Sums of squares for a spin-½ chain with XXZ, YZY and ZZ terms

Each site n ∈ ℤ has a spin ½, with Pauli matrices Xₙ, Yₙ, Zₙ, and

H = Σₙ [XₙXₙ₊₁Zₙ₊₂ + YₙZₙ₊₁Yₙ₊₂ − 0.5 ZₙZₙ₊₁].

Bound the ground-state energy per site, e, by writing H as a constant plus squares.

Bounds are rounded outwards (lower ones down, upper ones up), but values after ≈ are rounded to the nearest. Gaps come from the printed numbers.

Term by term, e ≥ −2.5. Anticommuting terms do better, with a term shared among its translates where that helps: (0.5X₁X₂Z₃ + Y₁Z₂Y₃ − 0.5Z₂Z₃ + 0.5X₃X₄Z₅)² = 1.75, so e ≥ −√1.75 ≥ −1.323.

A square A†A has a nonnegative mean, and a Pauli string's lies in [−1, 1]. Write ≃ for equality once summed over translates.
A = 8 − 3Z₂Z₃ + 3X₁X₂Z₃ + 6Y₁Z₂Y₃ + 3X₃X₄Z₅ has A†A = 127 − 48Z₂Z₃ + 48X₁X₂Z₃ + 96Y₁Z₂Y₃ + 48X₃X₄Z₅ ≃ 127 − 48Z₁Z₂ + 96X₁X₂Z₃ + 96Y₁Z₂Y₃.
The summand of H is then ≃ (1/96) A†A − 127/96, so e ≥ −127/96 ≈ −1.3229. That does no better than the anticommuting sets.

Matrix-product states of bond dimension χ give e ≤ −0.947 (χ = 2), −1.074 (χ = 4), −1.116 (χ = 8), −1.156 (χ = 16) and −1.157 (χ = 32). The best product state found has −0.625, which puts the correlation energy at about 0.532. Gaps to −1.157 below are fractions of that.

A semidefinite program finds the best squares built from all strings, of limited length, in a window of sites, with leftover terms of H bounded by their size:

most factors | most sites spanned | window | strings | e ≥ | gap | time
1 | 1 | 4 | 13 | −2.5 | 252% | 0.01 s
1 | 1 | 12 | 37 | −2.5 | 252% | 0.02 s
2 | 2 | 4 | 40 | −1.50001 | 64% | 0.02 s
2 | 2 | 10 | 112 | −1.417 | 49% | 0.09 s
2 | 3 | 6 | 100 | −1.298 | 27% | 0.07 s
3 | 3 | 4 | 112 | −1.390 | 44% | 0.05 s
3 | 3 | 6 | 208 | −1.211 | 10% | 0.4 s
2 | 3 | 10 | 184 | −1.287 | 24% | 0.4 s
3 | 3 | 8 | 304 | −1.201 | 8.3% | 2 s
3 | 4 | 6 | 397 | −1.197 | 7.5% | 3 s

So −1.197 ≤ e ≤ −1.157. The lower bound comes from the row (3, 4, 6), by a separate certificate that is not printed.

uncertified mean | best row's optimum | trial state
XₙXₙ₊₁Zₙ₊₂ | −0.291 | −0.239
YₙZₙ₊₁Yₙ₊₂ | −0.765 | −0.836
ZₙZₙ₊₁ | 0.281 | 0.165